Ground state of 24 particles with the Coulomb repulsion 1/r in a 2D quartic trap

24 identical classical particles move in 2 dimensions, each with the energy U = ρ⁴/4 at distance ρ from the centre. Each of the 276 pairs adds v = 1/r, with r the straight-line distance. Enclose the lowest energy E₀ over all configurations.

Bounds, including the cost of any other n, are rounded outwards (lower ones down, upper ones up). Gaps come from the printed bounds.

The tangent in r² at r = 2.19 gives v ≥ 0.68493 − 0.047604r² (rounded outwards). As Σ_pairs r² ≤ 24 Σρ², each particle is left with U − 1.142496ρ² ≥ −1.3053, and E₀ ≥ 157.7. A regular 24-gon at ρ = 1.66 has the distances 0.433, 0.859, 1.271, 1.66, 2.021, 2.348, 2.634, 2.875, 3.067, 3.207, 3.292, 3.32. Unrounded, they give v = 2.31, 1.16, 0.787, 0.602, 0.495, 0.426, 0.380, 0.348, 0.326, 0.312, 0.304, 0.301, with U = 1.8983, so E₀ ≤ 228.0.

The best of 600 numerical descents (one mirror line), with its particles grouped by ρ, and with distances and energies from the unrounded positions:
particles | ρ | azimuths φ (°) | nearest r | ΣU | Σv within
1 | 0.001 | – | 1.059 | 0 | 0
8 | 1.06 to 1.07 | 24 69 114 159 204 248 293 338 | 0.76 to 0.79 | 2.5490 | 21.1194
15 | 1.77 to 1.82 | 0 24 48 72 95 120 143 168 192 216 240 264 288 312 336 | 0.74 | 39.2969 | 56.3782
Pairs between rows add 7.5293 (1 with 2), 8.3392 (1 with 3), 74.0177 (2 with 3). The total, verified and rounded up, gives E₀ ≤ 209.230.

Let K(x, x′) = Σ_m K_m(ρ, ρ′) cos m(φ − φ′). If each K_m is a positive semidefinite form in a few functions of ρ, then Σ_ij K, with i = j included, is a sum of squares. Subtracting it and sharing the one-body terms among the pairs gives E₀ ≥ 276 min [v − 2K(x, x′) + W(x) + W(x′)] with W = [U − K(x, x)]/23. With functions adapted to the trial configuration above, a semidefinite program picks K at sampled positions, and the minimum is then bounded rigorously on small cells, and far out by the growth of U. Its dual, the relaxed optimum, is a pair distribution that no configuration need have. The table gives its (uncertified) particle count and mean ρ in zones cut midway between the rows above. Gaps are relative to 24a|v′(a)| = 32.3, with a = 0.743 the median nearest distance.
functions for m = 0, 1, … | relaxed optimum | lower bound | gap | seconds
3 2 2 1 1 | 1.49 at 0.22, 1.23 at 0.85, 21.28 at 1.64 | 195.7 | 42% | 6.6
4 3 2 2 2 1 1 1 | 0.29 at 0.32, 4.84 at 0.88, 18.87 at 1.66 | 203.79 | 17% | 6.4
6 4 4 3 3 3 2 2 1 1 1 1 | 0.85 at 0.28, 6.84 at 0.99, 16.31 at 1.77 | 208.282 | 2.9% | 7.4
8 6 6 5 5 5 4 4 3 3 2 2 2 1 1 1 1 | 1 at 0.01, 7.79 at 1.06, 15.21 at 1.79 | 209.150 | 0.25% | 18
10 9 8 8 7 7 6 6 5 5 5 4 4 4 3 3 2 2 2 2 1 1 1 | 1 at ≈0, 7.9 at 1.06, 15.1 at 1.8 | 209.173 | 0.18% | 23

A harmonic costs nothing on a thin ring where its own sum vanishes. On the trial's largest row, the unrounded angles give Σ_ij cos m(φ − φ′) = 0.001, 2×10⁻⁶, 4×10⁻⁹, 2×10⁻⁹, 4×10⁻⁷, 0.0002, 0.04, 0.05, 0.0001, 2×10⁻⁷, 5×10⁻⁹, 3×10⁻⁷, 0.0002, 0.24 for m = 1 to 14. Most of the best kernel's gap of 0.057 is lost in passing from sampled positions to whole cells.

The number n of particles with ρ < 0.5 is 1 in the trial and 1 in the best kernel's relaxed optimum. Once n is fixed, pairs with two, one or no particles there can have separate minima. For n = 1 a new kernel gives 23 × 0.758591 + 253 × 0.757823 ≥ 209.176. One more kernel is made for n = 0 and one for n = 2 to 24 together (152 s in all), and each n takes the best bound from any kernel, the earlier ones included:
n | E, at least
0 | 209.383
1 | 209.176
2 | 209.354
3 | 209.571
4 to 24 | 209.795
Every ground state thus has n = 1, and any other n costs at least 0.12 more. In all, 209.176 ≤ E₀ ≤ 209.230, a gap of 0.17% against the tangent's 160%.